Do 3pσ and 3dσ cross in SiH¹⁴⁺?

An electron in ℝ³ has H = −½Δ − 14/r_A − 1/r_B in atomic units, with A and B fixed R apart. In ξ = (r_A+r_B)/R and η = (r_B−r_A)/R, the level 3pσ has axial angular momentum m = 0, one node in ξ and one node in η, and 3dσ has m = 0, no node in ξ and 2 nodes in η (the names are those of the united atom). Are their energies E(R) ever equal?

Bounds are rounded outwards (lower ones down, upper ones up). The column "apart by at least" and the percentage come from the printed bounds.

3pσ starts from charge 15's 3p as −25/2 − (140/9)R². 2sσ and 3pσ never cross, so at large R they end at −49/2 (n = 2 on A) and −98/9 (n = 3 on A), 3pσ with parabolic numbers n₁ = 1, n₂ = 1. There it is about −98/9 − 1/R.
3dσ starts from charge 15's 3d as −25/2 − (20/9)R². 1sσ, 2pσ and 3dσ never cross, so at large R they end at −98 (n = 1 on A), −49/2 (n = 2 on A) and −98/9 (n = 3 on A), 3dσ with parabolic numbers n₁ = 0, n₂ = 2. There it is about −98/9 − 1/R − 9/(14R²).
These series put 3pσ lower at small R and 3dσ lower at large R.

With E = −2p²/R², 2r_Ar_B(H−E) is the sum of X = −∂(ξ²−1)∂ + p²(ξ²−1) − 15Rξ on ξ > 1 and Y = −∂(1−η²)∂ + p²(1−η²) − 13Rη on |η| < 1. 3pσ pairs X's second eigenvalue α with Y's second β, and 3dσ the lowest with the third. As α + β grows with p and vanishes at the level, a level is above a trial energy exactly when its α + β > 0 there. On Laguerre and Legendre series, X and Y are diagonal plus a sum of squares. Dropping the squares beyond a cut gives exact floors under α and β, and zeroing the coefficients beyond it gives ceilings.
At R = 0.2 and p = 0.503, 3pσ has α ≤ −2.569 and β ≤ 2.547, so α + β ≤ −0.022; 3dσ has α ≥ −6.26 and β ≥ 6.28, so α + β ≥ 0.02. So 3pσ < −2(0.503/0.2)² < 3dσ.
At R = 0.3 and p = 0.755, 3pσ has α ≥ −2.931 and β ≥ 2.951, so α + β ≥ 0.02; 3dσ has α ≤ −6.68 and β ≤ 6.65, so α + β ≤ −0.03. So 3dσ < −2(0.755/0.3)² < 3pσ.
Hence they cross between 0.2 and 0.3. At 0.3, cuts at N Laguerre and L Legendre terms give:
N | L | 3dσ | 3pσ | apart by at least | time
3 | 4 | [−13.52, −12.67] | [−12.78, −12.60] | overlap | 10 ms
3 | 6 | [−12.749, −12.747] | [−12.619, −12.618] | 0.128 | 9 ms

Bisecting [0.2, 0.3], with cuts that enclose each level to 1/30 of their difference before rounding:
R | 3pσ | 3dσ | lower | N, L (each the larger of the two levels')
0.25 | [−12.685, −12.684] | [−12.666, −12.665] | 3pσ | 3, 6
0.28 | [−12.649, −12.648] | [−12.714, −12.712] | 3dσ | 3, 6
0.26 | [−12.6738, −12.6736] | [−12.6802, −12.6801] | 3dσ | 3, 7
0.255 | [−12.6795, −12.6792] | [−12.6726, −12.6725] | 3pσ | 3, 7
0.258 | [−12.6761, −12.6760] | [−12.6772, −12.6770] | 3dσ | 4, 7
0.256 | [−12.6783, −12.6782] | [−12.6741, −12.6740] | 3pσ | 4, 7
0.257 | [−12.6772, −12.6771] | [−12.6757, −12.6755] | 3pσ | 4, 7
0.2575 | [−12.67658, −12.67657] | [−12.67636, −12.67634] | 3pσ | 5, 7
A crossing lies in [0.2575, 0.258], a range of 0.19%. The product RE falls as R grows, by the virial theorem, so the energy there is between 0.258×(−12.677)/0.2575 ≥ −12.702 and 0.2575×(−12.676)/0.258 ≤ −12.651, using long cuts for 3pσ's floor at 0.258 and its ceiling at 0.2575.

There, uncertified, 3pσ has kinetic energy 12.38, ⟨ξ⟩ = 2.74 and ⟨η⟩ = −0.16 in its eigenfunctions of X and Y, and 3dσ has 13.07, 3.74 and −0.17, so the slopes differ by 0.69/0.258 ≈ 2.7. Both have m = 0, yet the non-crossing rule fails, because α is a further conserved quantity: about −2.78 for 3pσ and −6.47 for 3dσ.

Since RE falls, on a stretch [x, y] the difference 3pσ − 3dσ is at least (y × 3pσ's floor at y − x × 3dσ's ceiling at x)/y:
on [0.56, 0.6], (0.56×13.2 − 0.6×12.2)/0.6 ≥ 0.120;
on [0.527, 0.56], (0.527×13.1 − 0.56×12.2)/0.56 ≥ 0.128;
on [0.499, 0.527], (0.499×13.15 − 0.527×12.24)/0.527 ≥ 0.211;
on [0.475, 0.499], (0.475×13.1 − 0.499×12.28)/0.499 ≥ 0.189;
on [0.454, 0.475], (0.454×13.06 − 0.475×12.32)/0.475 ≥ 0.162;
on [0.436, 0.454], (0.436×13.02 − 0.454×12.36)/0.454 ≥ 0.143;
on [0.42, 0.436], (0.42×12.99 − 0.436×12.39)/0.436 ≥ 0.123;
on [0.3, 0.3011], (0.3×12.74 − 0.3011×12.62)/0.3011 ≥ 0.0734.
With 19 more such stretches, not shown, that excludes a crossing from 0.3 to 0.6.